Ground-state bootstrap of two coupled Kerr oscillators with one- and two-photon driving

Bosonic modes a and b have, with no cut-off on the number of quanta,
  H = a†²a² − a†a − 0.25(a† + a) + b†²b² − b†b − 3(b†² + b²) + (a†b + b†a).
Bound its lowest eigenvalue E₀ on both sides.

Bounds, including derived ones, are rounded outwards (lower ones down, upper ones up). Widths and growth factors come from the printed numbers, and keep two significant digits.

Means are taken in a ground state, averaged over complex conjugation, so they are real. The equations of motion are
  [a, H] = 2a†a² − a + b − 0.25
  [b, H] = 2b†b² + a − 6b† − b
Stationarity, ⟨[O, H]⟩ = 0, gives
  O = a: 2⟨a†a²⟩ − ⟨a⟩ + ⟨b⟩ − 0.25 = 0
  O = b: 2⟨b†b²⟩ + ⟨a⟩ − 7⟨b⟩ = 0
  O = a²: 4⟨a†a³⟩ + 2⟨ab⟩ − 0.5⟨a⟩ = 0
  O = a†b: −2⟨a†b†a²⟩ + 2⟨b†²ab⟩ + ⟨a†a⟩ − 6⟨ab⟩ − ⟨b†b⟩ + 0.25⟨b⟩ = 0
  O = ab: 2⟨a†a²b⟩ + 2⟨b†ab²⟩ + ⟨a²⟩ − 2⟨ab⟩ − 6⟨b†a⟩ + ⟨b²⟩ − 0.25⟨b⟩ = 0
No operator lowers the ground energy, so ⟨O†[H, O]⟩ ≥ 0:
  O = a: −2⟨a†²a²⟩ + ⟨a†a⟩ − ⟨b†a⟩ + 0.25⟨a⟩ ≥ 0
  O = a†: 2⟨a†²a²⟩ + 3⟨a†a⟩ + ⟨b†a⟩ − 0.25⟨a⟩ − 1 ≥ 0
  O = b: −2⟨b†²b²⟩ − ⟨b†a⟩ + 6⟨b²⟩ + ⟨b†b⟩ ≥ 0
  O = b†: 2⟨b†²b²⟩ + ⟨b†a⟩ − 6⟨b²⟩ + 3⟨b†b⟩ − 1 ≥ 0
  O = a†a: −⟨b†a⟩ + 0.25⟨a⟩ ≥ 0
  O = a†b: 2⟨a†²b†a²b⟩ − 2⟨a†b†²ab²⟩ − ⟨a†b†a²⟩ + 6⟨a†ab²⟩ + 4⟨a†b†ab⟩ + ⟨b†²ab⟩ − 2⟨b†²b²⟩ − 0.25⟨b†ab⟩ − ⟨b†a⟩ + 6⟨b²⟩ ≥ 0

By themselves, squares O†O with O above degree 2 add nothing, since their leading terms can't cancel. They count in the rows that impose both ⟨O†O⟩ ≥ 0 and ⟨O†[H, O]⟩ ≥ 0. The table has the least and greatest ⟨H⟩ that the constraints allow, for all O up to a degree, from exactly checked semidefinite duals. The width between them is relative to 0.608, the best upper bound's gain over the best coherent state, whose energy is about −16.805.

constraints | free moments | lower | upper | width | seconds
squares only | 37 | −17.453 | none | — | 0.03
both, degree 2 | 51 | −17.453 | −6.351 | 18 | 0.09
both, degree 3 | 120 | −17.412834 | −16.204 | 2.0 | 2
both, degree 4 | 228 | −17.412781425 | −16.222 | 2.0 | 26

A trial state with 30 oscillator states a mode gives E₀ ≤ −17.412781422. With constraints left out at degree 3, each bound's distance from the opposite end of the best interval, [−17.412781425, −17.412781422], grows by the factor in brackets:

restriction | lower | upper
O above degree 2 only annihilates | −17.442 (×560) | −15.212 (×1.8)
O above degree 2 has at most one creation operator | −17.4195 (×130) | −16.089 (×1.1)
no O above degree 2 mixes modes | −17.4160 (×61) | −15.580 (×1.5)
⟨O†[H, O]⟩ ≥ 0 only to degree 2, stationarity kept | −17.41357 (×15) | −16.157 (×1.0)
⟨O†O⟩ only to degree 2 | −17.435 (×420) | −14.273 (×2.6)

With ⟨H⟩ at most the trial state's energy, the constraints bound other means, beside uncertified values.

mean of | certified at degree 3 | an optimum with squares only
a†a | [1.68299, 1.68320] | 1.69
b†b | [3.87375, 3.87394] | 3.89
a†²a² | [1.89617, 1.89672] | 1.88
a† + a | [2.4519, 2.4533] | 2.37
a†² + a² | [2.28584, 2.28629] | 2.26
a†b + b†a | [−4.85331, −4.85280] | −4.87
a†b† + ab | [−4.77025, −4.76967] | −4.75
a†b†ab | [6.4297, 6.4308] | 6.45

The best coherent state, rounded to a = 1.2 and b = −2, gives E₀ ≤ −16.766. The ratio ⟨a†²a²⟩/⟨a†a⟩² is in [0.6692, 0.6697], so the number distribution is narrower than Poisson's. The variance of a + a† is in [0.6331, 0.6409], below the vacuum's 1. The covariance of a†a and b†b is negative, in [−0.0910, −0.0886].